Bounds on BLiH⁷⁺ (line with spacings R and 2R, R = 0.8 bohr) carried over from other molecules

Two electrons move in the continuum around fixed nuclei: H, B and Li lie on a line in that order, with spacings R and 2R, where R = 0.8. In atomic units Ĥ = h₁ + h₂ + 1/r₁₂, with h = −∇²/2 − 1/r_H − 5/r_B − 3/r_Li. Energies omit the nuclear repulsion, 5/0.8 + 15/1.6 + 3/2.4 = 16.875. The point group is C∞v, of whose rotations about the z axis only multiples of 45° are used to sort the states. How well do certified results for other charges and sizes bound the energy E of its lowest singlet and triplet, with no new integral?

Bounds are rounded outwards (lower ones down, upper ones up), with L/κ and its weighted sum rounded down and the cost of missing charge up. Percentages come from the printed numbers.

Let another molecule have the certified lower bound L, and fit on some of these centres when enlarged κ times. Scaling gives κT − ΣZ/r + 1/r₁₂ ≥ L/κ with its charges Z, where T is the kinetic energy. From a library of solved molecules of comparable charge and size, a linear program picks some, with weights w that use no more repulsion than Ĥ has (Σw ≤ 1), and leave a share t = 1 − Σwκ ≥ 0 of T. If charges totalling z are missing once w is rounded down, they and tT are bounded like a hydrogenic atom, which costs z²/t for singlets and 5z²/(8t) for triplets. Then E is at least Σ wL/κ less that cost. Each row names a molecule, its charges and the centres that it is put on, and κ is the first two centres' distance here over that in the molecule (rounded up if irrational).

singlets of diatomics | L | κ | Z at H | Z at B | Z at Li | L/κ | w
LiHe³⁺ (3, 2) on B, H | −10.109 | 0.8/1.5 = 8/15 | 2 | 3 | 0 | −18.955 | 0.453
CB⁹⁺ (6, 5) on B, H | −51.191 | 0.8/0.6 = 4/3 | 5 | 6 | 0 | −38.394 | 0.018
CB⁹⁺ (6, 5) on B, Li | −40.480 | 1.6/1.25 = 1.28 | 0 | 6 | 5 | −31.625 | 0.347
ON¹³⁺ (8, 7) on B, Li | −73.250 | 1.6/1 = 1.6 | 0 | 8 | 7 | −45.782 | 0.18
weighted sum |  | 0.99776 | 0.996 | 4.989 | 2.995 | −28.4924 | 0.998

With z = 0.004 + 0.011 + 0.005 and t = 0.00224, E ≥ −28.4924 − 0.1786 = −28.6710.

singlets of up to three centres | L | κ | Z at H | Z at B | Z at Li | L/κ | w
BeLiH⁶⁺ (1, 4, 3) on H, B, Li | −18.662 | 0.8/1 = 0.8 | 1 | 4 | 3 | −23.328 | 0.5625
BHe₂⁷⁺ (2, 5, 2) on H, B, Li | −29.606 | 0.8/0.8 = 1 | 2 | 5 | 2 | −29.606 | 0.1875
BH⁴⁺ (5, 1) on B, H | −24.552 | 0.8/0.8 = 1 | 1 | 5 | 0 | −24.552 | 0.0625
OB¹¹⁺ (8, 5) on B, Li | −69.196 | 1.6/1 = 1.6 | 0 | 8 | 5 | −43.248 | 0.1875
weighted sum |  | 1 | 1 | 5 | 3 | −28.3167 | 1

No charge is missing, so E ≥ −28.3167. From above, the library's best singlet trial function for this shape, that of BeLiH⁶⁺ (1, 4, 3) on H, B, Li, with κ = 0.8, has T ≤ 13.652, 1/r₁₂ ≤ 2.188 and Σ1/r ≥ 2.019 at H, 7.368 at B and 1.002 at Li, so E ≤ 13.652/0.8² + (2.188 − 2.019 − 5·7.368 − 3·1.002)/0.8 ≤ −28.265.

triplets of diatomics | L | κ | Z at H | Z at B | Z at Li | L/κ | w
Li₂⁴⁺ (3, 3) on H, B | −12.860 | 0.8/1.25 = 0.64 | 3 | 3 | 0 | −20.094 | 0.326
BeLi⁵⁺ (4, 3) on B, Li | −15.518 | 1.6/2 = 0.8 | 0 | 4 | 3 | −19.398 | 0.298
NB¹⁰⁺ (7, 5) on B, Li | −45.865 | 1.6/1.25 = 1.28 | 0 | 7 | 5 | −35.833 | 0.149
N₂¹²⁺ (7, 7) on H, Li | −57.681 | 2.4/1.5 = 1.6 | 7 | 0 | 7 | −36.051 | 0.003
OC¹²⁺ (8, 6) on B, Li | −63.101 | 1.6/1 = 1.6 | 0 | 8 | 6 | −39.439 | 0.222
weighted sum |  | 0.99776 | 0.999 | 4.989 | 2.992 | −26.5340 | 0.998

With z = 0.001 + 0.011 + 0.008 and t = 0.00224, E ≥ −26.5340 − 0.1117 = −26.6457.

triplets of up to three centres | L | κ | Z at H | Z at B | Z at Li | L/κ | w
BeHeH⁵⁺ (1, 4, 2) on H, B, Li | −13.931 | 0.8/1 = 0.8 | 1 | 4 | 2 | −17.414 | 0.4
BeLiH⁶⁺ (1, 4, 3) on H, B, Li | −16.859 | 0.8/1 = 0.8 | 1 | 4 | 3 | −21.074 | 0.2
BeLiHe⁷⁺ (2, 4, 3) on H, B, Li | −19.706 | 0.8/0.8 = 1 | 2 | 4 | 3 | −19.706 | 0.2
FB¹²⁺ (9, 5) on B, Li | −66.272 | 1.6/1 = 1.6 | 0 | 9 | 5 | −41.420 | 0.2
weighted sum |  | 1 | 1 | 5 | 3 | −23.4056 | 1

No charge is missing, so E ≥ −23.4056. From above, the library's best triplet trial function for this shape, that of LiHeH⁴⁺ (1, 3, 2) on H, B, Li, with κ = 0.64, has T ≤ 6.466, 1/r₁₂ ≤ 0.417 and Σ1/r ≥ 1.104 at H, 3.416 at B and 2.360 at Li, so E ≤ 6.466/0.64² + (0.417 − 1.104 − 5·3.416 − 3·2.360)/0.64 ≤ −23.037.

Solving this system directly shows the losses. In brackets is each bound's distance from the direct upper bound, relative to the ionization energy (the ion's ground energy, from a separate trial function, less this level's upper bound: −15.627 + 28.284 = 12.657 for ¹Σ⁺, −15.627 + 23.127 = 7.500 for ³Σ⁺):

spin | direct enclosure | direct, without electron repulsion | carried lower bounds | carried upper bound
singlet | [−28.2845053, −28.2844387] | −31.260 (24%) | −28.6710 (3.1%), −28.3167 (0.25%) | −28.265 (0.15%)
triplet | [−23.127398, −23.127267] | −23.819 (9.2%) | −26.6457 (47%), −23.4056 (3.7%) | −23.037 (1.2%)

The carried bounds alone put the triplet at least 4.8594 above the singlet.